A particle in a polyiamond of 37 triangles

·· ·· ·· ·· ·· ▲A ·· ·· ·· ··
·· ·· ▲B ▼C ▲D ▼E ▲F ▼G ▲H ··
·· ·· ▼I ▲J ▼K ▲L ▼M ▲N ▼O ▲P
·· ▼Q ▲R ▼S ▲T ▼U ▲V ▼W ▲X ▼Y
▼Z ▲a ▼b ▲c ▼d ▲e ▼f ▲g ▼h ▲i
·· ·· ▲j ▼k ·· ·· ·· ·· ·· ··

These equilateral triangles of side 1 are joined along their common edges. Bound the lowest eigenvalue λ₁ of the continuum −∇² with hard walls. Then enclose the next levels.

Bounds are rounded outwards (lower ones down, upper ones up), and the tabulated levels μ are rounded down. Gaps and ratios come from the printed bounds.

The area is 37√3/4, so Faber–Krahn gives λ₁ ≥ 1.134. Along the three lattice directions, chord lengths ℓ are at most (5, 5, 4) in E, F, M, S, T, U, W and d; (5, 4, 4) in D, J, K, L, N, V, e and f; (5, 5, 3) in R, X, b, c and h. Each chord costs at least π²/ℓ², |∇ψ|² is 2/3 of the three squared derivatives' sum, and no triangle, listed or not, has a smaller Σ1/ℓ² than the first, so λ₁ ≥ (2π²/3)(1/25 + 1/25 + 1/16) ≥ 0.9376.

Crouzeix–Raviart functions are linear on each triangle and match only at edge midpoints. Their lowest level μ obeys μu = 16u − 4s, where s sums u over the other edges of an edge's two triangles. By Collatz–Wielandt, the largest s/u for any positive u on the 45 inner edges bounds μ from below:

edge | u | s | s/u ≤
AE | 25 | 45 + 46 = 91 | 3.640
BC | 13 | 15 + 33 = 48 | 3.693
BI | 15 | 13 + 41 = 54 | 3.600
CD | 33 | 13 + 45 + 62 = 120 | 3.637
DE | 45 | 25 + 33 + 62 + 46 = 166 | 3.689
DK | 62 | 33 + 45 + 68 + 83 = 229 | 3.694
EF | 46 | 25 + 45 + 35 + 65 = 170 | 3.696
FG | 35 | 46 + 65 + 17 = 128 | 3.658
FM | 65 | 46 + 35 + 85 + 74 = 240 | 3.693
GH | 17 | 35 + 26 = 61 | 3.589
HO | 26 | 17 + 53 + 26 = 96 | 3.693
IJ | 41 | 15 + 68 + 65 = 148 | 3.610
JK | 68 | 62 + 41 + 65 + 83 = 251 | 3.692
JS | 65 | 41 + 68 + 55 + 74 = 238 | 3.662
KL | 83 | 62 + 68 + 85 + 92 = 307 | 3.699
LM | 85 | 65 + 83 + 92 + 74 = 314 | 3.695
LU | 92 | 83 + 85 + 86 + 85 = 339 | 3.685
MN | 74 | 65 + 85 + 53 + 70 = 273 | 3.690
NO | 53 | 26 + 74 + 70 + 26 = 196 | 3.699
NW | 70 | 74 + 53 + 74 + 56 = 257 | 3.672
OP | 26 | 26 + 53 + 15 = 94 | 3.616
PY | 15 | 26 + 29 = 55 | 3.667
QR | 26 | 55 + 38 = 93 | 3.577
RS | 55 | 65 + 26 + 38 + 74 = 203 | 3.691
Rb | 38 | 26 + 55 + 22 + 36 = 139 | 3.658
ST | 74 | 65 + 55 + 86 + 67 = 273 | 3.690
TU | 86 | 92 + 74 + 67 + 85 = 318 | 3.698
Td | 67 | 74 + 86 + 46 + 41 = 247 | 3.687
UV | 85 | 92 + 86 + 74 + 62 = 314 | 3.695
VW | 74 | 70 + 85 + 62 + 56 = 273 | 3.690
Vf | 62 | 85 + 74 + 37 + 33 = 229 | 3.694
WX | 56 | 70 + 74 + 29 + 33 = 206 | 3.679
XY | 29 | 15 + 56 + 33 = 104 | 3.587
Xh | 33 | 56 + 29 + 22 + 15 = 122 | 3.697
Za | 6 | 22 | 3.667
ab | 22 | 38 + 6 + 36 = 80 | 3.637
bc | 36 | 38 + 22 + 46 + 25 = 131 | 3.639
cd | 46 | 67 + 36 + 25 + 41 = 169 | 3.674
ck | 25 | 36 + 46 + 7 = 89 | 3.560
de | 41 | 67 + 46 + 37 = 150 | 3.659
ef | 37 | 62 + 41 + 33 = 136 | 3.676
fg | 33 | 62 + 37 + 22 = 121 | 3.667
gh | 22 | 33 + 33 + 15 = 81 | 3.682
hi | 15 | 33 + 22 = 55 | 3.667
jk | 7 | 25 | 3.572

So μ ≥ 16 − 4×307/83 = 100/83, from KL. Liu's bound 1/λ₁ ≤ 1/μ + (0.1893h)² allows for what such functions miss on triangles of side h. With h = 1 it gives λ₁ ≥ 1.154. From above, take a continuous piecewise linear ψ with these values on the lattice with h = 1/2, where dots lie on the wall:

                         ·
                       ·   ·
             ·   ·   ·   3   ·   ·   ·
           ·   3   5   8   8   7   4   ·
         ·   3   8  12  14  13  11   6   ·
           ·   6  12  17  18  16  12   6   ·
     ·   ·   ·  10  16  19  19  16  10   4   ·
       ·   2   7  13  17  18  16  12   6   ·
 ·   ·   ·   4   8  12  14  13  11   7   ·
   ·   0   2   4   6   7   7   7   5   2   ·
     ·   ·   ·   2   ·   ·   ·   ·   ·   ·   ·
           ·   0   ·
         ·   ·   ·

With Σψ² = 5920 and Σψψ′ = 16154 over neighbouring pairs, λ₁ ≤ 32(17760 − 16154)/(17760 + 16154) ≤ 1.516. On finer meshes, the same two methods give:

h | edges | μ | lower | upper | gap/upper | time
1/2 | 201 | 1.3688 | 1.352 | 1.505 | 10% | 20 ms
1/4 | 846 | 1.4046 | 1.400 | 1.454 | 3.7% | 20 ms
1/8 | 3468 | 1.4179 | 1.416 | 1.436 | 1.4% | 70 ms
1/16 | 14040 | 1.4229 | 1.4226 | 1.4300 | 0.52% | 1.2 s (also bounding λ₂ to λ₉)

The finest mesh also proves λ₂ ≥ ρ = 3.28. For a normalized trial state u of energy Λ < ρ and a field σ with div σ = −Λu, let η² = ∫|σ − ∇u|². Lehmann–Goerisch gives 1/λ₁ ≤ 1/Λ + ρη²/(Λ²(ρ − Λ)).

degree | triangles | η² | lower | upper Λ | gap/upper | time
2 | 148 | 0.013 | 1.413 | 1.436 | 1.6% | 10 ms
4 | 148 | 0.0031 | 1.4227 | 1.42822 | 0.39% | 20 ms
2 | 296, graded | 0.00184 | 1.4246 | 1.42793 | 0.23% | 20 ms
4 | 444, graded | 1.5×10⁻⁵ | 1.426270 | 1.426297 | 0.0019% | 50 ms

With λ₆ ≥ 7.34 and five trial states of degree 4, the matrix form of the same bound gives:

level | Liu, h = 1/16 | lower | upper | upper over λ₁'s
2 | 3.280 | 3.29360 | 3.29382 | 2.31
3 | 3.693 | 3.70186 | 3.70194 | 2.60
4 | 5.516 | 5.53703 | 5.53765 | 3.88
5 | 6.355 | 6.37558 | 6.37655 | 4.47